The hyperfine ground state of a colour centre with 13 nuclei

A spin 1, S₁, has H = Σ A S₁·I (model values, MHz) with 1 × ¹⁴N (I = 1, A = 60), 1 × ¹³C (I = 1/2, A = 15), 6 × ¹³C (I = 1/2, A = 5), 2 × ¹³C (I = 1/2, A = 3) and 3 × ¹³C (I = 1/2, A = 1). Bound the lowest energy E₀.

Bounds are rounded outwards (lower ones down, upper ones up), term by term in the sums for δ. Errors come from the printed bounds.

E₀ is at least the sum of the minima of H's parts, and for spins a ≤ b a dot product lies between −a(b+1) and ab. Nucleus by nucleus, E₀ ≥ −60×1×(1 + 1) − 15×(1/2)×(1 + 1) − 6×5×(1/2)×(1 + 1) − 2×3×(1/2)×(1 + 1) − 3×1×(1/2)×(1 + 1) = −174.

Call the groups' total spins S₂ to S₆. A star of bonds has no sign problem, so by Perron–Frobenius the ground state has each at its largest size, K = 1 for S₂, 1/2 for S₃, 6×1/2 = 3 for S₄, 2×1/2 = 1 for S₅ and 3×1/2 = 3/2 for S₆. Lieb–Mattis gives its total spin, S = |1 + 1/2 + 3 + 1 + 3/2 − 1| = 6. The collinear state gives E₀ ≤ −1×(60×1 + 15×1/2 + 5×3 + 3×1 + 1×3/2) = −87, and group by group E₀ ≥ −60×1×(1 + 1) − 15×(1/2)×(1 + 1) − 5×1×(3 + 1) − 3×1×(1 + 1) − 1×1×(3/2 + 1) = −163.5.

Slice the couplings into nested layers, each with one coupling to a sum of spins S(…):
  45 S₁·S₂ ≥ −45×1×(1 + 1) = −90
  10 S₁·S(2,3) ≥ −10×1×(3/2 + 1) = −25
  2 S₁·S(2,3,4) ≥ −2×1×(9/2 + 1) = −11
  2 S₁·S(2,3,4,5) ≥ −2×1×(11/2 + 1) = −13
  S₁·S(2…6) ≥ −1×1×(7 + 1) = −8
So E₀ ≥ −147.

Split S₁ into 2 spins 1/2, and minimize each alone. For spin 1/2 and A > 0 the ground state has every group up and the central spin down, mixed with single flip-flops. Its energy is −ΣAK/2 − δ, where the secular equation reads δ = Σ A²K/(2ΣAK + 2δ − A). Here 2ΣAK = 174 and A²K = 60²×1 = 3600, 15²×1/2 = 112.5, 5²×3 = 75, 3²×1 = 9, 1²×3/2 = 1.5. The right side falls with δ, so upper and lower bounds alternate, starting from half the largest A:
  δ ≤ 30 gives δ ≥ 3600/174 + 112.5/219 + 75/229 + 9/231 + 1.5/233 ≥ 20.68 + 0.51 + 0.32 + 0.03 + 0.006 = 21.546
  δ ≥ 21.546 gives δ ≤ 3600/157.092 + 112.5/202.092 + 75/212.092 + 9/214.092 + 1.5/216.092 ≤ 22.92 + 0.56 + 0.36 + 0.05 + 0.007 = 23.897
  δ ≤ 23.897 gives δ ≥ 3600/161.794 + 112.5/206.794 + 75/216.794 + 9/218.794 + 1.5/220.794 ≥ 22.25 + 0.544 + 0.345 + 0.041 + 0.006 = 23.186
  δ ≥ 23.186 gives δ ≤ 3600/160.372 + 112.5/205.372 + 75/215.372 + 9/217.372 + 1.5/219.372 ≤ 22.448 + 0.548 + 0.349 + 0.042 + 0.007 = 23.394
So E₀ ≥ −2×(174/4 + 23.394) = −133.788.

From above, couple spins of sizes a and b to c (a ⊗ b → c), step by step. In a coupled state Sᵢ acts as gᵢS(X) (projection theorem), with g = 1 at first. Joining X to Y adds the energy G times the product S(X)·S(Y), where G = Σ A gᵢgⱼ over the bonds between them:
  Align S(3,5,6) to 3: g = 1/6 for spin 1/2, 1/3 for spin 1 and 1/2 for spin 3/2.
  S₁ with S₂, 1 ⊗ 1 → 0: product (0 − 2 − 2)/2 = −2, G = 60, energy −120.
  S(3,5,6) with S₄, 3 ⊗ 3 → 0: product (0 − 12 − 12)/2 = −12, G = 0, energy 0.
So E₀ ≤ −120, with S = 0.

Diagonalizing 20 states certifies −129.65 ≤ E₀ ≤ −129.64 MHz. Measured from the upper end, and relative to the 42.64 that it gains below the collinear state, the errors are 104% for nuclei, 79% for groups, 41% for layers, 9.7% for δ and 23% for the coupled state. At total Sᶻ = 6, ⟨Sᶻ⟩ ≈ −0.484 for S₁, 0.513 for S₂, 0.483 for S₃, 2.989 for S₄, 0.999 for S₅ and 1.500 for S₆.